Self-gravitating matter in 3D: 21 fermions with 6, 5, 5 and 5 in four internal states

In the 3D continuum, with ħ = G = m = 1, 21 fermions with 6, 5, 5 and 5 in four internal states have H = Σ pᵢ²/2 − Σ 1/rᵢⱼ, with 210 pairs. Bound the lowest energy E at zero total momentum.

Final and intermediate bounds are rounded outwards (lower ones down, upper ones up). Gaps come from the printed bounds.

1. Pairs. Since Σ pᵢ² = Σ (pᵢ − pⱼ)²/21, H is 2/21 of a sum over pairs of −∇² − 21/(2r), whose lowest even and odd levels are −441/16 and −441/64. Ignoring the Pauli principle, E ≥ −20·(441/16) = −2205/4 ≥ −551.3.
The swaps of internal states sum to at least the total content (column − row) of the Young diagram with rows 6, 5, 5, 5, which is 15 + 5 + 0 − 5 = 15. So on average at least 225/2 pairs are odd in space, and E ≥ −(2/21)((195/2)(441/16) + (225/2)(441/64)) = −21105/64 ≥ −329.8.

2. Each particle as a nucleus. Following Lévy-Leblond, H = Σᵢ Σⱼ (pⱼ²/40 − 1/(2rᵢⱼ)) over j ≠ i. For each i the other 20 are independent fermions with levels −5/(2n²), where n = 1, 2, 3, … has 1, 4, 9, … orbitals.
For six choices of i they fill the shells as 4, 16, and Σ 1/n² = 4 + 16/4 = 8.
For 15 choices of i they fill the shells as 4, 15, 1, and Σ 1/n² = 4 + 15/4 + 1/9 = 283/36.
So E ≥ −(5/2)·(6·8 + 15·(283/36)) = −9955/24 ≥ −414.8.

3. A determinant. Fill the unit oscillator's orbitals, labelled by Cartesian quanta: (0,0,0) (1,0,0) (0,1,0) (0,0,1) (2,0,0) (1,1,0) for one internal state; (0,0,0) (1,0,0) (0,1,0) (0,0,1) (2,0,0) for three internal states. The pair distribution follows from the form factors ⟨a|e^(ik·r)|b⟩, quoted without e^(−x/2), where x = k²/2. Each mode contributes the Laguerre polynomial Lₙ(y) on the diagonal, and the squared modulus (m!/n!)y^(n−m)[Lₘ^(n−m)(y)]² between m < n quanta, with y half the square of that component of k.
Averaged over directions, the square of the diagonal form factors' sum is 441 − 308x + 1198x²/15 − 1004x³/105 + 163x⁴/315.
Exchange removes the sum of all squared moduli, 6 + 29x²/15 − 19x³/105 + 67x⁴/1260 (one internal state) and 5 + 1.4x² − 3x³/35 + x⁴/36 (each of three internal states).
Halving the rest, Σ⟨e^(ik·rᵢⱼ)⟩ = (210 − 154x + 553x²/15 − 479x³/105 + 4x⁴/21)e^(−x). By Fourier transformation, xʲe^(−x) adds to ⟨rˢ⟩ the Gaussian's value times (−s/2)(1 − s/2)…(j − 1 − s/2).
In Σ⟨1/rᵢⱼ⟩ the powers of x count as 1, 1/2, 3/4, 15/8, … times √(2/π), which gives (210 − 77 + 27.65 − 479/56 + 5/4)·√(2/π) ≥ 122.35.
No particle can lose a quantum, so the centre of mass is in its ground state, and the relative motion has the oscillator energy 22 + 30 = 52, half of it kinetic.
The best dilation gives E ≤ −122.35²/104 ≤ −143.9. Jensen's inequality with Σ⟨rᵢⱼ²⟩ = 1092 would have given only −210³/(1092·104) ≤ −81.5.

Result: −329.8 ≤ E ≤ −143.9. Relative to the trial state's total binding, 143.9, the gaps are 283% (pairs), 129% (even and odd pairs) and 188% (Lévy-Leblond). As bosons in one Gaussian, the 21 would reach −(210·√(2/π))²/60 ≤ −467.9, so the Pauli principle costs at least 138.1.

Second case. With ħ = G = m = 1, 21 fermions with 4, 4, 4, 3, 3 and 3 in six internal states have H = Σ pᵢ²/2 − Σ 1/rᵢⱼ, with 210 pairs.

1. Pairs. Since Σ pᵢ² = Σ (pᵢ − pⱼ)²/21, H is 2/21 of a sum over pairs of −∇² − 21/(2r), whose lowest even and odd levels are −441/16 and −441/64. Ignoring the Pauli principle, E ≥ −20·(441/16) = −2205/4 ≥ −551.3.
The swaps of internal states sum to at least the total content (column − row) of the Young diagram with rows 4, 4, 4, 3, 3, 3, which is 6 + 2 − 2 − 6 − 9 − 12 = −21. So on average at least 189/2 pairs are odd in space, and E ≥ −(2/21)((231/2)(441/16) + (189/2)(441/64)) = −23373/64 ≥ −365.3.

2. Each particle as a nucleus. Following Lévy-Leblond, H = Σᵢ Σⱼ (pⱼ²/40 − 1/(2rᵢⱼ)) over j ≠ i. For each i the other 20 are independent fermions with levels −5/(2n²), where n = 1, 2, 3, … has 1, 4, 9, … orbitals.
For 21 choices of i they fill the shells as 6, 14, and Σ 1/n² = 6 + 14/4 = 19/2.
So E ≥ −(5/2)·(21·(19/2)) = −1995/4 ≥ −498.8.

3. A determinant. Fill the unit oscillator's orbitals, labelled by Cartesian quanta: (0,0,0) (1,0,0) (0,1,0) (0,0,1) for three internal states; (0,0,0) (1,0,0) (0,1,0) for three internal states. The squared form factors between different orbitals average to x/3 for (0,0,0)(1,0,0), (0,0,0)(0,1,0), (0,0,0)(0,0,1); x²/15 for (1,0,0)(0,1,0), (1,0,0)(0,0,1), (0,1,0)(0,0,1).
Averaged over directions, the square of the diagonal form factors' sum is 441 − 210x + 25.8x².
Exchange removes the sum of all squared moduli, 4 + x² (each of three internal states) and 3 + 8x²/15 (each of three internal states).
Halving the rest, Σ⟨e^(ik·rᵢⱼ)⟩ = (210 − 105x + 10.6x²)e^(−x).
In Σ⟨1/rᵢⱼ⟩ the powers of x count as 1, 1/2, 3/4 times √(2/π), which gives (210 − 105/2 + 7.95)·√(2/π) ≥ 132.01.
No particle can lose a quantum, so the centre of mass is in its ground state, and the relative motion has the oscillator energy 15 + 30 = 45, half of it kinetic.
The best dilation gives E ≤ −132.01²/90 ≤ −193.6. Jensen's inequality with Σ⟨rᵢⱼ²⟩ = 945 would have given only −210³/(945·90) ≤ −108.8.

Result: −365.3 ≤ E ≤ −193.6. Relative to the trial state's total binding, 193.6, the gaps are 185% (pairs), 88.7% (even and odd pairs) and 158% (Lévy-Leblond). As bosons in one Gaussian, the 21 would reach −(210·√(2/π))²/60 ≤ −467.9, so the Pauli principle costs at least 102.6.